Ising network of six spins with a mode that reaches one spin

With Pauli matrices X, Y, Z, and no cut-off on the quanta, whose energy is the unit,
H = h + a†a + gV(a + a†), g = 1.5,
h = X₁ + X₂ + X₃ + X₄ + X₅ + X₆ + Z₁Z₂ + Z₂Z₃ + Z₂Z₄ + Z₂Z₅ + Z₂Z₆ + Z₅Z₆,
V = Z₁.
Enclose the lowest energy E.

Bounds are rounded outwards (lower ones down, upper ones up). Gaps come from the printed numbers.

h has the lowest level −7.291. With |A|² = A†A, dropping |a + gV|² leaves h − 2.25V² ≥ −9.542, where
V² = 1.
The bound ignores the commutators
C = [h, V] = −2iY₁,
D = [V, C] = −4X₁,
C†C = 4.

Eigenstates have ⟨[H, Va]⟩ = ⟨(C − V)a − gV²⟩ = 0. Adding cg times this and its adjoint turns the square into |a + g(1 − c)V − gcC|², and leaves h − g²[(1 + c²)V² − c(1 − c)D + c²C†C]. Its lowest level, a lower bound on E for any c, is at least −9.342 at c = 0.03, −9.237 at 0.05, −9.082 at 0.1, −9.201 at 0.15 and −9.568 at 0.2 (near the best of eleven values tried, 20 ms in all). For c = 0.1 the operator is
h − 2.2725V² + 0.2025D − 0.0225C†C = −2.3625 + 0.19X₁ + X₂ + X₃ + X₄ + X₅ + X₆ + Z₁Z₂ + Z₂Z₃ + Z₂Z₄ + Z₂Z₅ + Z₂Z₆ + Z₅Z₆.

The adiabatic bound works with the coordinate q = (a + a†)/2 instead. The zero-point energy of an oscillator of frequency κ gives a†a ≥ (1 − κ²)q² − (1 − κ)/2, and what is left can be minimized at each q. The lowest level of h + 3qV is concave in q, so it lies above its chords, and its slope is at most 3 in size. At q = 0, ±0.25, …, ±1.75 it is at least −7.292, −7.692, −8.343, −9.043, −9.763, −10.492, −11.227, −11.966. With κ = 0.1 the worst piece is −6.817 − 2.94q + 0.99q² − 0.45, at q ≈ 1.485, so E ≥ −9.450. A finer and wider grid gives −9.450 at κ = 0.1, and a coherent state at q = 1.5 gives E ≤ −8.976.

Ritz gives −8.046 with 1 quantum, −8.457 with 2, −8.856 with 4 and −8.9892 with 8. From below, E ≥ x if every 64×64 pivot Fₙ = h + n − x − (n + 1)g²VFₙ₊₁⁻¹V is positive, where a completed square shows Fₙ ≥ n/2 for large n. With that and Ritz at 26 quanta, E is in [−8.9913924, −8.9913923] (0.1 s). Relative to the shift from h's level (≈ 1.70) the gaps are 32% (square), 5.3% (commutator) and 27% (adiabatic).

uncertified means | h | D
lowest level at c = 0 | −7.29 | 3.31
at c = 0.1 | −7.14 | 2.08
Ritz state, with ⟨a†a⟩ ≈ 2.1 | −6.83 | 0.85

As g varies, with the lower bounds on the left:
g | square | commutator (c) | adiabatic (κ) | E | coherent state
0.375 | −7.432 | −7.387 (0.2) | −7.439 (0.75) | [−7.358, −7.357] | −7.291
0.75 | −7.854 | −7.683 (0.2) | −7.836 (0.4) | [−7.592, −7.591] | −7.455
1.125 | −8.557 | −8.221 (0.15) | −8.496 (0.2) | [−8.105, −8.104] | −8.047
1.5 | −9.542 | −9.082 (0.1) | −9.450 (0.1) | [−8.992, −8.991] | −8.976
2.25 | −12.354 | −11.775 (0.05) | −12.230 (0.05) | [−11.744, −11.743] | −11.740
3 | −16.292 | −15.694 (0.03) | −16.158 (0.05) | [−15.662, −15.661] | −15.660